Raising a 2-RDM bound without knowing the answer: 8 electrons in 7 orbitals of [NC···H···BeH]⁺ with H1 1.29 Å from C and 1.51 Å from Be

The reacting complex [NC···H···BeH]⁺, with H1 1.29 Å from C and 1.51 Å from Be, in a straight line. It lies along z. Bond lengths in Å: C–N 1.14. We keep 8 electrons in 7 localized RHF/6-31G orbitals, and freeze the other 10. Filled in the mean field: 1 = σ(H1–C), 2 = sp(N), 3 = πx(C–N), 4 = πy(C–N). Empty: 5 = πx*(C–N), 6 = πy*(C–N), 7 = σ*(H1–C).

H = Σ h_pq E_pq + ½ Σ (pq|rs)(E_pq E_rs − δ_qr E_ps), where E_pq = a_p†a_q + b_p†b_q, and a and b annihilate up and down electrons. Our bounds are for this finite model, defined by these rounded integrals, with h_pq = h_qp, (pq|rs) = (qp|rs) = (rs|pq) and all others zero. Repulsion integrals under 5 were replaced by their mean field. All energies are in millihartree.
h11 = −3425, h22 = −3898, h33 = −3785, h44 = −3785, h55 = −3515, h66 = −3515, h77 = −2906, h12 = 79, h17 = 354, h27 = 66, h35 = 194, h46 = 194
(11|11) = 607, (11|22) = 224, (11|33) = 343, (11|44) = 343, (11|55) = 359, (11|66) = 359, (11|77) = 635, (22|22) = 772, (22|33) = 477, (22|44) = 477, (22|55) = 523, (22|66) = 523, (22|77) = 253, (33|33) = 524, (33|44) = 483, (33|55) = 534, (33|66) = 494, (33|77) = 388, (44|44) = 524, (44|55) = 494, (44|66) = 534, (44|77) = 388, (55|55) = 564, (55|66) = 520, (55|77) = 408, (66|66) = 564, (66|77) = 408, (77|77) = 711
(13|13) = 17, (14|14) = 17, (15|15) = 25, (16|16) = 25, (17|17) = 173, (23|23) = 42, (24|24) = 42, (25|25) = 65, (26|26) = 65, (27|27) = 9, (34|34) = 21, (35|35) = 165, (36|36) = 16, (37|37) = 18, (45|45) = 16, (46|46) = 165, (47|47) = 18, (56|56) = 22, (57|57) = 26, (67|67) = 26
(11|12) = 5, (11|17) = 37, (11|27) = 31, (11|35) = 103, (11|46) = 103, (22|12) = −8, (22|17) = −42, (22|27) = −56, (22|35) = −179, (22|46) = −179, (33|12) = −13, (33|17) = −85, (33|27) = −14, (33|35) = −25, (33|46) = −23, (44|12) = −13, (44|17) = −85, (44|27) = −14, (44|35) = −23, (44|46) = −25, (55|12) = −14, (55|17) = −91, (55|27) = −17, (55|35) = −40, (55|46) = −35, (66|12) = −14, (66|17) = −91, (66|27) = −17, (66|35) = −35, (66|46) = −40, (77|17) = 25, (77|27) = 32, (77|35) = 117, (77|46) = 117
(12|17) = 16, (13|15) = 20, (13|25) = −5, (13|37) = −16, (13|57) = −20, (14|16) = 20, (14|26) = −5, (14|47) = −16, (14|67) = −20, (15|25) = −11, (15|37) = −19, (15|57) = −23, (16|26) = −11, (16|47) = −19, (16|67) = −23, (17|27) = 8, (17|35) = −35, (17|46) = −35, (23|25) = −48, (23|57) = 6, (24|26) = −48, (24|67) = 6, (25|37) = 8, (26|47) = 8, (27|35) = 27, (27|46) = 27, (34|56) = 20, (35|46) = 133, (36|45) = 16, (37|57) = 20, (47|67) = 20

We want a good lower bound on the energy E of the lowest singlet, and will compare with a trial state only at the end. The variational 2-RDM (two-electron reduced density matrix) lower bound, or bootstrap, is a semidefinite program. Its unknowns are the one- and two-body moments (expectation values), and it minimizes ⟨H⟩ under conditions that the true state meets. The moments that it finds, the minimizer, need not be those of any state. They can be taken real, and averaged over spin rotations and the changes of orbitals' signs that leave H unchanged. We start with the sum rules ⟨N⟩ = 8, ⟨E_pq N⟩ = 8⟨E_pq⟩ and ⟨S²⟩ = 0, and with ⟨O†O⟩ ≥ 0 for every O that removes two electrons (the P condition), adds two (Q) or moves one (G). At each step we try further conditions, going on to larger ones, up to a limit, if none gains much. We shortlist them by their results, and from that list keep the cheapest that gains at least half as much as the best.

For orbital 1, say, α1 = a1†a1, β1 = b1†b1, α1′ = 1 − α1, n1 = E11, m1 = 2 − n1, S1 is its spin, and z1, s1 and d1 project on zero, single and double occupation. Numbers are computed in floating point unless they are called proved. Proved bounds are rounded outwards. Unproved energies and gains can be off by 1 in their last digit, as we round them so that they add up. Working uses the printed numbers, an expectation value given without working uses the unrounded moments, and a 0 may be a small number rounded.

Step 1. P, Q and G give −18383.808. We show a few of the moments, rounded, in units of 10⁻⁴.
moment | meaning | minimizer
n5 | electrons in πx*(C–N) | 922
n6 | electrons in πy*(C–N) | 922
m3 | holes in πx(C–N) | 819
m3n5 | holes in πx(C–N) times electrons in πx*(C–N) | 1379
m4n6 | holes in πy(C–N) times electrons in πy*(C–N) | 1379
n5n6 | electrons in πx*(C–N) times electrons in πy*(C–N) | 650
S3·S5 | spin correlation of πx(C–N) and πx*(C–N) | −170
S4·S6 | spin correlation of πy(C–N) and πy*(C–N) | −170
S3·S4 | spin correlation of πx(C–N) and πy(C–N) | −164
E53E64 | electrons from πx(C–N) to πx*(C–N) and from πy(C–N) to πy*(C–N) | −3343
E53² | a pair from πx(C–N) to πx*(C–N) | −2960
E64² | a pair from πy(C–N) to πy*(C–N) | −2960

Erdahl's T1 condition is ⟨O†O + OO†⟩ ≥ 0 for any sum O of products of three annihilators. The three-body terms cancel. T2 is like T1, but for products of a creator followed by two annihilators. The negative eigenvalues of the whole T1 matrix, over spin orbitals, add up to −1965 in those units, with most weight on products of the orbitals 157 (9%), 167 (9%), 127 (7%) and 137 (5%). Those of T2 add up to −12067, led by 3†26 (2%), 4†25 (2%), 3†17 (2%) and 4†17 (2%).

To find the numbered tests, we scan thousands of simple inequalities at the minimizer, and pick a few that it breaks, favouring short ones with a large estimated gain.

(1) The spin of πx(C–N) can couple to πy*(C–N) only while that holds one electron, and S3·S6 is −¾ in a singlet and ¼ in a triplet. So S3·S6 ≤ ¼ s6.
⟨¼ s6 − S3·S6⟩ = ¼(281) − 83 = −12.75, which is impossible.

(2) An odd number of electrons in σ(H1–C), πx*(C–N) and σ*(H1–C) leaves a net spin. With Y = m1 − n5 − n7 + 1 and T = S1 − S5 − S7, Y + 2Tz is odd, so its square is at least 1, and averaging over rotations gives 3Y² + 4T² ≥ 3.
⟨Y²⟩ = ⟨1 + 3 m1 − n5 − n7 + 2 z1 + 2 d5 + 2 d7 − 2 m1n5 − 2 m1n7 + 2 n5n7⟩ = 10000 + 3(326) − 922 − 336 + 2(156) + 2(321) + 2(158) − 2(236) − 2(635) + 2(205) = 9658
⟨T²⟩ = ⟨¾ s1 + ¾ s5 + ¾ s7 − 2 S1·S5 − 2 S1·S7 + 2 S5·S7⟩ = ¾(14) + ¾(281) + ¾(20) − 2(7) − 2(−1) + 2(−9) ≈ 206
⟨3Y² + 4T² − 3⟩ = 3(9658) + 4(206) − 30000 = −202, which is impossible.

(3) This tests the amplitude for moving two electrons from σ(H1–C) and πx*(C–N) to πx(C–N) and σ*(H1–C) with the T2 operators u = b1†a1a7, v = b3†a1a5 and w = b4†a1a6, writing (u,v) for ⟨u†v + vu†⟩.
(u,u) = ⟨α1β1′α7 + α1′β1α7′⟩ = ⟨½ m1 − z1 + ⅔ S1·S7⟩ = ½(326) − 156 + ⅔(−1) ≈ 6.3
(v,v) = ⟨α1β3′α5 + α1′β3α5′⟩ = ⟨½ m1 − ¼ m1m3 − ¼ m1n5 + ¼ m3n5 + ⅓ S1·S3 + ⅓ S1·S5 + ⅓ S3·S5⟩ = ½(326) − ¼(157) − ¼(236) + ¼(1379) + ⅓(−8) + ⅓(7) + ⅓(−170) = 352.5
(w,w) = ⟨α1β4′α6 + α1′β4α6′⟩ = ⟨½ m1 − ¼ m1m4 − ¼ m1n6 + ¼ m4n6 + ⅓ S1·S4 + ⅓ S1·S6 + ⅓ S4·S6⟩ = ½(326) − ¼(157) − ¼(236) + ¼(1379) + ⅓(−8) + ⅓(7) + ⅓(−170) = 352.5
(u,v) = ⟨−a7†b3†b1a5⟩ = ⟨−⅓ E31E75 − ⅙ E71E35⟩ = −⅓(341) − ⅙(−180) ≈ −84
(u,w) = ⟨−a7†b4†b1a6⟩ = ⟨−⅓ E41E76 − ⅙ E71E46⟩ = −⅓(341) − ⅙(−180) ≈ −84
(v,w) = ⟨−a6†b3†b4a5⟩ = ⟨−⅓ E34E65 − ⅙ E64E35⟩ = −⅓(−897) − ⅙(1022) ≈ 129
For O = 6u + v + w, (O,O) = 36(6.3) + 352.5 + 352.5 + 12(−84) + 12(−84) + 2(129) ≈ −826, which is impossible.

Braces limit O to some orbitals. Three sets in braces give the orbitals for each of O's three factors. Doublet or quartet limits O to that spin. We can ask that a few orbitals have a positive reduced density matrix, with only the electron numbers and spins that the other orbitals can complete. Its higher moments are new unknowns, shared with any other condition on those orbitals. The Brillouin conditions are ⟨[H, E_pq]⟩ = 0, which holds in any eigenstate.
A condition's cost is its number of Lagrange multipliers: one for an equation or inequality, and r(r + 1)/2 for each spin block with r rows, which makes 3724 for P, Q and G. Its least eigenvalue is that of its matrix at the current minimizer, in the moments' units, with a row for each distinct product of operators. Its gain is the rise in the bound when we add it and solve again. A density matrix has a row for each allowed state. Higher moments are chosen to make the least eigenvalue as large as possible, even where kept conditions share them.
To search for good orbitals for a type of condition, we estimate the gains of many choices, solve with up to three of the most promising, and list the best. Other candidates may just take the orbitals of a numbered test. In all we solve with 18 conditions, and list 10.
condition | cost | least eigenvalue | gain
(1) alone | 1 | – | 0.008
Brillouin conditions | 21 | – | 0.000
(1) for every choice of orbitals | 42 | – | 0.039
quartet T2 on {1,2,7} | 45 | −23 | 0.203
density matrix of {1,5,7} | 105 | −1.2 | 0.251
T2 on {5,6}†{3,4}{5,6} | 172 | −52 | 0.635
doublet T1 on {1}{2,3,5,7}{1,2,3,5,7} | 210 | −40 | 0.883
density matrices of {1,2,7} and {2,3,5} | 210 | −3.2 | 1.326
T2 on {1,3,4}†{1}{5,6,7} | 216 | −21 | 0.549
T1 on {1,5,6,7} | 220 | −14 | 0.449
Nothing comes from the Brillouin conditions, since P, Q and G are the same in any orbitals, so that no rotation of the minimizer can lower its energy. We keep the density matrices of {1,2,7} and {2,3,5}, and the bound rises to −18382.482.

Step 2. From here on we mostly pick moments that have changed a lot, or that a test below depends on.
moment | meaning | last minimizer | minimizer
d6 | πy*(C–N) doubly occupied | 321 | 306
m1m2 | holes in σ(H1–C) times holes in sp(N) | 156 | 66
S1·S2 | spin correlation of σ(H1–C) and sp(N) | −8 | −16
S2·S6 | spin correlation of sp(N) and πy*(C–N) | 6 | 16
E64² | a pair from πy(C–N) to πy*(C–N) | −2960 | −2996

The negative eigenvalues of T1 add up to −1655, led by 157 (7%), 137 (7%), 127 (6%) and 256 (6%). Those of T2 add up to −10053, led by 4†25 (3%), 2†34 (2%), 3†26 (2%) and 3†25 (2%).

(4) The spin of πy*(C–N) can couple to sp(N) only while that holds one electron. So S2·S6 ≤ ¼ s2.
⟨¼ s2 − S2·S6⟩ = ¼(35) − 16 = −7.25, which is impossible.

(5) X = n6 − m4, the electrons in πy(C–N) and πy*(C–N) less 2, takes integer values, so X² ≥ X.
⟨X⟩ = ⟨n6 − m4⟩ = 908 − 821 = 87
⟨X²⟩ = ⟨m4 + n6 + 2 z4 + 2 d6 − 2 m4n6⟩ = 821 + 908 + 2(247) + 2(306) − 2(1388) = 59
⟨½X(X − 1)⟩ = ½(59) − ½(87) = −14, which is impossible.

(6) This tests the amplitude for moving two electrons from σ(H1–C) and πy*(C–N) to πy(C–N) and σ*(H1–C) with the T2 operators u = b1†a1a7, v = b2†a2a7 and w = b4†a1a6.
(u,u) = ⟨α1β1′α7 + α1′β1α7′⟩ = ⟨½ m1 − z1 + ⅔ S1·S7⟩ = ½(326) − 150 + ⅔(2) ≈ 14.3
(v,v) = ⟨α2β2′α7 + α2′β2α7′⟩ = ⟨½ m2 − z2 + ⅔ S2·S7⟩ = ½(198) − 82 + ⅔(−11) ≈ 9.7
(w,w) = ⟨α1β4′α6 + α1′β4α6′⟩ = ⟨½ m1 − ¼ m1m4 − ¼ m1n6 + ¼ m4n6 + ⅓ S1·S4 + ⅓ S1·S6 + ⅓ S4·S6⟩ = ½(326) − ¼(168) − ¼(172) + ¼(1388) + ⅓(1) + ⅓(−6) + ⅓(−167) ≈ 368
(u,v) = ⟨−a1†b2†b1a2⟩ = ⟨⅔ S1·S2⟩ = ⅔(−16) ≈ −10.7
(u,w) = ⟨−a7†b4†b1a6⟩ = ⟨−⅓ E41E76 − ⅙ E71E46⟩ = −⅓(381) − ⅙(−170) ≈ −99
(v,w) = 0
For O = 5u + 3v + w, (O,O) = 25(14.3) + 9(9.7) + 368 + 30(−10.7) + 10(−99) + 6(0) ≈ −498, which is impossible.

We solve with 18 conditions, and list 11.
condition | cost | least eigenvalue | gain
(6) alone | 1 | – | 0.373
(6) with any coefficients | 6 | −16 | 0.376
density matrix of {4,6} | 15 | −1.6 | 0.025
density matrix of {2,6} | 15 | −3.8 | 0.009
Brillouin conditions | 21 | – | 0.002
doublet T1 on {1}{2,3,5,7}{1,2,3,5,7} | 210 | −36 | 0.382
density matrices of {2,4,5} and {2,4,6} | 210 | −2.3 | 0.416
T1 on {1,3,5,7} | 220 | −40 | 0.260
quartet T2 on {3,4,5,6} | 300 | −37 | 0.674
quartet T2 on {1,2,4,7}†{1,4,6,7}{2,4,6,7} | 820 | −34 | 1.229
density matrix of {1,4,6,7} | 902 | −1.2 | 1.163
We keep quartet T2 on {3,4,5,6}, and the bound rises to −18381.808.

Step 3.
moment | meaning | last minimizer | minimizer
m2 | holes in sp(N) | 198 | 186
n5n6 | electrons in πx*(C–N) times electrons in πy*(C–N) | 571 | 398
S2·S6 | spin correlation of sp(N) and πy*(C–N) | 16 | 18
S4·S7 | spin correlation of πy(C–N) and σ*(H1–C) | −1 | 12
E34E65 | electrons from πy(C–N) to πx(C–N) and from πx*(C–N) to πy*(C–N) | −919 | −900

The negative eigenvalues of T1 add up to −1647, led by 256 (17%), 147 (11%), 137 (11%) and 127 (5%). Those of T2 add up to −7824, led by 4†25 (4%), 6†17 (3%), 5†17 (3%) and 3†26 (3%).

(7) W = S2·S4 − 3 S2·S6 vanishes unless sp(N) has an unpaired electron. If only orbital 4 has one too, W ≥ −¾, and if only 6 has, W ≥ −¾. If both have, W is −½ in the quartet and ½ ± ½√13 in the doublets. So, rounding down, W ≥ −(11/8) s2.
⟨(11/8) s2 + S2·S4 − 3 S2·S6⟩ = (11/8)(35) + (−15) − 3(18) ≈ −20.9, which is impossible.

(8) This tests the amplitude for moving two electrons from σ(H1–C) and πx*(C–N) to πx(C–N) and σ*(H1–C) with the T2 operators u = b1†a1a7, v = b2†a2a7, w = b3†a1a5 and x = b4†a1a6.
(u,u) = ⟨α1β1′α7 + α1′β1α7′⟩ = ⟨½ m1 − z1 + ⅔ S1·S7⟩ = 15
(v,v) = ⟨α2β2′α7 + α2′β2α7′⟩ = ⟨½ m2 − z2 + ⅔ S2·S7⟩ = 9
(w,w) = ⟨α1β3′α5 + α1′β3α5′⟩ = ⟨½ m1 − ¼ m1m3 − ¼ m1n5 + ¼ m3n5 + ⅓ S1·S3 + ⅓ S1·S5 + ⅓ S3·S5⟩ = 352
(x,x) = ⟨α1β4′α6 + α1′β4α6′⟩ = ⟨½ m1 − ¼ m1m4 − ¼ m1n6 + ¼ m4n6 + ⅓ S1·S4 + ⅓ S1·S6 + ⅓ S4·S6⟩ = 351
(u,v) = ⟨−a1†b2†b1a2⟩ = ⟨⅔ S1·S2⟩ = −10
(u,w) = ⟨−a7†b3†b1a5⟩ = ⟨−⅓ E31E75 − ⅙ E71E35⟩ = −96
(u,x) = ⟨−a7†b4†b1a6⟩ = ⟨−⅓ E41E76 − ⅙ E71E46⟩ = −96
(v,w) = 0
(v,x) = 0
(w,x) = ⟨−a6†b3†b4a5⟩ = ⟨−⅓ E34E65 − ⅙ E64E35⟩ = 133
For O = 6u + 3v + w + x, (O,O) = 36(15) + 9(9) + 352 + 351 + 36(−10) + 12(−96) + 12(−96) + 6(0) + 6(0) + 2(133) = −1074, which is impossible.

We solve with 16 conditions, and list 9.
condition | cost | least eigenvalue | gain
(8) alone | 1 | – | 1.018
(7) alone | 1 | – | 0.023
(8) with any coefficients | 10 | −24 | 1.088
density matrix of {2,4,6} | 105 | −1.6 | 0.170
quartet T2 on {1,4,6,7} | 300 | −25 | 0.421
density matrices of {1,2,6}, {2,3,6}, {2,4,5} and {2,4,6} | 420 | −1.6 | 0.377
T1 on {1,2,4,6,7} | 875 | −46 | 1.299
quartet T2 on {1,2,4,6,7}†{1,4,6}{2,4,6,7} | 1035 | −34 | 1.398
doublet T1 on {1,6}{1,5,7}{1,2,3,4,5,7} | 1176 | −41 | 1.380
We keep (8) alone, and the bound rises to −18380.790.

Step 4.
moment | meaning | last minimizer | minimizer
m2m4 | holes in sp(N) times holes in πy(C–N) | 98 | 135
m2n5 | holes in sp(N) times electrons in πx*(C–N) | 257 | 305
S1·S6 | spin correlation of σ(H1–C) and πy*(C–N) | 4 | −17
S5·S7 | spin correlation of πx*(C–N) and σ*(H1–C) | −7 | −18
E63E54 | electrons from πx(C–N) to πy*(C–N) and from πy(C–N) to πx*(C–N) | 460 | 421

The negative eigenvalues of T1 add up to −1612, led by 256 (19%), 147 (10%), 137 (9%) and 127 (4%). Those of T2 add up to −8205, led by 4†25 (4%), 3†26 (3%), 2†34 (3%) and 3†25 (3%).

(9) This tests the amplitude for moving a pair from sp(N) to πy(C–N) with the T2 operators u = E45a2, v = E24a5 and w = E25a4.
(u,u) = ⟨m2 − ½ m2m4 − ½ m2n5 + ½ m4n5 − 2 S4·S5⟩ = −1, which is already impossible
(v,v) = ⟨m4 − ½ m2m4 + ½ m2n5 − ½ m4n5 − 2 S2·S4⟩ = 737
(w,w) = ⟨m4 − ½ m2m4 + ½ m2n5 − ½ m4n5 − 2 S2·S5⟩ = 692
(u,v) = ⟨−½ E42²⟩ = −93
(u,w) = ⟨−½ E42²⟩ = −93
(v,w) = ⟨−½ m4 + ¼ m2m4 − ¼ m2n5 + ¼ m4n5 + S2·S4 + S2·S5 − S4·S5⟩ = −453
For O = 3u + v + w, (O,O) = 9(−1) + 737 + 692 + 6(−93) + 6(−93) + 2(−453) = −602, which is impossible.

We solve with 18 conditions, and list 8.
condition | cost | least eigenvalue | gain
(9) with any coefficients | 6 | −57 | 0.117
Brillouin conditions | 21 | – | 0.005
density matrix of {2,4,5} | 105 | −2.6 | 0.288
T2 on {2,4,5} | 423 | −36 | 0.168
T1 on {1,2,4,6,7} | 875 | −41 | 0.878
quartet T2 on {1,2,4,6,7}†{1,4,6}{2,4,6,7} | 1035 | −32 | 0.760
quartet T2 on {1,2,4,6,7} | 1275 | −34 | 0.833
doublet T1 on {1,5,6}{5,6,7}{1,2,3,4} | 1431 | −39 | 1.000
We keep T1 on {1,2,4,6,7}, and the bound rises to −18379.912.

Step 5.
moment | meaning | last minimizer | minimizer
m1m3 | holes in σ(H1–C) times holes in πx(C–N) | 106 | 156
m1n5 | holes in σ(H1–C) times electrons in πx*(C–N) | 195 | 180
m4n7 | holes in πy(C–N) times electrons in σ*(H1–C) | 194 | 113
S1·S4 | spin correlation of σ(H1–C) and πy(C–N) | −11 | −32
E53 | an electron from πx(C–N) to πx*(C–N) | −5 | 15

The negative eigenvalues of T1 add up to −1016, led by 256 (17%), 137 (12%), 157 (6%) and 357 (5%). Those of T2 add up to −5817, led by 3†26 (3%), 5†17 (3%), 4†25 (3%) and 2†34 (3%).

(10) This tests the amplitude for moving two electrons from σ(H1–C) and πx*(C–N) to πx(C–N) and σ*(H1–C) with the T2 operators u = E57a1, v = E31a1, w = E32a1 and x = E57a2.
(u,u) = ⟨n7 + ½ m1n5 − ½ m1n7 − ½ n5n7 − 2 S5·S7⟩ = 74
(v,v) = ⟨½ m3 + z1 − ½ m1m3⟩ = 449
(w,w) = ⟨m3 + ½ m1m2 − ½ m1m3 − ½ m2m3 − 2 S2·S3⟩ = 748
(x,x) = ⟨n7 + ½ m2n5 − ½ m2n7 − ½ n5n7 − 2 S5·S7⟩ = 326
(u,v) = ⟨½ E31E75⟩ = 186
(u,w) = ⟨E32E75⟩ = −225
(u,x) = ⟨−½ E21n5 + ½ E21n7⟩ = −48
(v,w) = ⟨−½ E21m1 + ½ E23E31⟩ = −12
(v,x) = 0
(w,x) = ⟨−½ E31E75⟩ = −186
For O = 7u − 3v + 2w + 2x, (O,O) = 49(74) + 9(449) + 4(748) + 4(326) − 42(186) + 28(−225) + 28(−48) − 12(−12) − 12(0) + 8(−186) = −4837, which is impossible.

We solve with 8 conditions, and list 6.
condition | cost | least eigenvalue | gain
(10) with any coefficients | 10 | −77 | 0.225
T2 on {3,5}†{1,2}{1,2,7} | 157 | −53 | 0.374
density matrices of {2,3,6}, {3,4,5} and {4,5,6} | 315 | −1.2 | 0.190
quartet T2 on {2,3,4}†{2,4,5,6}{3,4,5,6} | 465 | −17 | 0.131
doublet T1 on {3,5}{1,4,6,7}{1,2,4,6,7} | 1176 | −44 | 1.138
doublet T1 on {1,5,6}{5,6,7}{1,2,3,4} | 1431 | −38 | 0.746
We keep doublet T1 on {3,5}{1,4,6,7}{1,2,4,6,7}, and the bound rises to −18378.774.

Step 6.
moment | meaning | last minimizer | minimizer
z3 | πx(C–N) empty | 240 | 245
S1·S3 | spin correlation of σ(H1–C) and πx(C–N) | −3 | −23
S1·S5 | spin correlation of σ(H1–C) and πx*(C–N) | −19 | 0
S3·S7 | spin correlation of πx(C–N) and σ*(H1–C) | 1 | 8
E53² | a pair from πx(C–N) to πx*(C–N) | −2939 | −2984

The negative eigenvalues of T1 add up to −455, led by 355 (10%), 356 (8%), 255 (7%) and 335 (7%). Those of T2 add up to −4012, led by 4†25 (4%), 2†34 (3%), 3†26 (3%) and 5†17 (3%).

(11) This tests the amplitude for moving two electrons from σ(H1–C) and πx*(C–N) to πx(C–N) and σ*(H1–C) with the T2 operators u = b3†a3a5, v = b6†a5a6, w = b7†a5a7 and x = b1†a3a7.
(u,u) = ⟨α3β3′α5 + α3′β3α5′⟩ = ⟨½ m3 − z3 + ⅔ S3·S5⟩ = 38
(v,v) = ⟨α5α6β6′ + α5′α6′β6⟩ = ⟨½ n6 − d6 + ⅔ S5·S6⟩ = 88
(w,w) = ⟨α5α7β7′ + α5′α7′β7⟩ = ⟨½ n7 − d7 + ⅔ S5·S7⟩ = 17
(x,x) = ⟨β1′α3α7 + β1α3′α7′⟩ = ⟨½ m3 − ¼ m1m3 + ¼ m1n7 − ¼ m3n7 + ⅓ S1·S3 + ⅓ S1·S7 + ⅓ S3·S7⟩ = 452
(u,v) = ⟨a3†b6†b3a6⟩ = ⟨−⅔ S3·S6⟩ = −55
(u,w) = ⟨a3†b7†b3a7⟩ = ⟨−⅔ S3·S7⟩ = −5
(u,x) = ⟨−a7†b3†b1a5⟩ = ⟨−⅓ E31E75 − ⅙ E71E35⟩ = −91
(v,w) = ⟨−a6†b7†b6a7⟩ = ⟨⅔ S6·S7⟩ = −22
(v,x) = 0
(w,x) = ⟨−a3†b7†b1a5⟩ = ⟨−⅙ E31E75 − ⅓ E71E35⟩ = −3
For O = 5u + 3v + 3w + x, (O,O) = 25(38) + 9(88) + 9(17) + 452 + 30(−55) + 30(−5) + 10(−91) + 18(−22) + 6(0) + 6(−3) = −777, which is impossible.

We solve with 17 conditions, and list 10.
condition | cost | least eigenvalue | gain
(11) with any coefficients | 10 | −18 | 0.246
Brillouin conditions | 21 | – | 0.002
density matrix of {3,6,7} | 105 | −1.2 | 0.065
density matrices of {3,4,6}, {3,5,6} and {3,6,7} | 315 | −1.2 | 0.082
doublet T1 on {1,3,5}{1,3,7}{5,6,7} | 528 | −11 | 0.186
density matrix of {3,4,5,6} | 902 | −0.82 | 1.158
doublet T1 on {1,5,6}{5,6,7}{1,2,3,4} | 1431 | −20 | 0.172
density matrices of {3,4,5,6} and {3,4,6,7} | 1804 | −0.82 | 1.309
T1 on {1,2,3,4,5,6} | 2695 | −32 | 0.880
quartet T2 on {1,2,3,4,5,6,7}†{2,4,5,6,7}{3,4,5,6,7} | 5565 | −28 | 1.554
We keep the density matrix of {3,4,5,6}, and the bound rises to −18377.616.

Step 7.
moment | meaning | last minimizer | minimizer
m1 | holes in σ(H1–C) | 308 | 299
S3·S6 | spin correlation of πx(C–N) and πy*(C–N) | 82 | 70
S4·S5 | spin correlation of πy(C–N) and πx*(C–N) | 82 | 69
E13E75 | electrons from πx(C–N) to σ(H1–C) and from πx*(C–N) to σ*(H1–C) | 56 | 67
E34E65 | electrons from πy(C–N) to πx(C–N) and from πx*(C–N) to πy*(C–N) | −861 | −811

The negative eigenvalues of T2 add up to −2332, led by 5†17 (4%), 3†17 (4%), 7†57 (3%) and 2†25 (2%).

T2′ extends T2 by letting each of its two squares add its own single annihilators, on any of the same orbitals, to O.
(12) This tests the amplitude for moving two electrons from πx(C–N) and πx*(C–N) to σ(H1–C) and σ*(H1–C) with the T2′ operators u = E37a1, v = E31a7, w = n7a5 and x = m1a5.
(u,u) = ⟨m1 − ½ m1m3 − ½ m1n7 + ½ m3n7 − 2 S3·S7⟩ = 26
(v,v) = ⟨m1 − ½ m1m3 − ½ m1n7 + ½ m3n7 − 2 S1·S3⟩ = 94
(w,w) = ⟨n7 + 2 d7⟩ = 582
(x,x) = ⟨m1 + 2 z1⟩ = 535
(u,v) = ⟨−½ m1 + ¼ m1m3 + ¼ m1n7 − ¼ m3n7 + S1·S3 − S1·S7 + S3·S7⟩ = −40
(u,w) = ⟨−½ E73E15⟩ = −5
(u,x) = ⟨½ E73E15⟩ = 5
(v,w) = ⟨−½ E13E75⟩ = −34
(v,x) = ⟨½ E13E75⟩ = 34
(w,x) = ⟨m1n7⟩ = 526
For O = 5u + 4v + 3w − 3x, (O,O) = 25(26) + 16(94) + 9(582) + 9(535) + 40(−40) + 30(−5) − 30(5) + 24(−34) − 24(34) − 18(526) = −793, which is impossible.

We solve with 11 conditions, and list 7.
condition | cost | least eigenvalue | gain
(12) with any coefficients | 10 | −14 | 0.028
Brillouin conditions | 21 | – | 0.003
density matrix of {1,3,5,7} | 902 | −0.70 | 0.435
T2 on {1,3,5,7} | 2380 | −21 | 0.135
T2′ on {1,3,5,7} | 2928 | −26 | 0.161
quartet T2 on {1,3,4,5,6,7} | 4095 | −20 | 0.940
quartet T2 on {1,2,3,4,5,6,7}†{2,4,5,6,7}{3,4,5,6,7} | 5565 | −17 | 0.636
We keep quartet T2 on {1,3,4,5,6,7}, and the bound rises to −18376.676.

We stop here, at our limit of seven steps.

How much is still missing? The bound has risen by 7.132, while the sum of T2's negative eigenvalues, in units of 10⁻³, has gone from −1207 to −120. But that sum can't see what T2 itself misses, so a small one doesn't mean a small gap. To know, we need an upper bound.
A configuration lists the number of electrons in each orbital. The upper bound comes from a trial state, here the lowest singlet eigenvector, at −18372.085. Its main configurations, with their weights rounded down, are 2222000 90.9%, 2211110 2.4%, 2202200 1.9%, 2220020 1.9%, 0222002 1.0%, 2022200 0.22%. So the gap was 11.723 and is now 4.591, with 61% of it closed.

These seven additions cost 7559. Leaving out each addition in turn would lose 0.120, 0.000, 0.000, 0.381, 0.827, 0.608 and 0.940. So quartet T2 on {3,4,5,6}, for one, could now be dropped. For comparison, P, Q and G would leave 4.597 with all of T1 at a cost of 6958, or 1.180 with all of T2′ at a cost of 74781.

For the conditions that we kept, the Lagrange multipliers write H as a constant plus terms with nonnegative expectation values (a sum-of-squares certificate, too long to print). Rounding them and the trial state, checking in exact arithmetic and rounding the result outwards proves −18376.676 ≤ E ≤ −18372.084.
Evaluating the certificate in the trial state shows where the remaining gap is, rounded so as to add up: 0.431 in P, 0.374 in Q, 1.742 in G, 0.136 in the density matrices of {1,2,7} and {2,3,5}, 0.308 in T1 on {1,2,4,6,7}, 0.531 in doublet T1 on {3,5}{1,4,6,7}{1,2,4,6,7}, 0.505 in the density matrix of {3,4,5,6} and 0.564 in quartet T2 on {1,3,4,5,6,7}. The other conditions have under 0.001 each.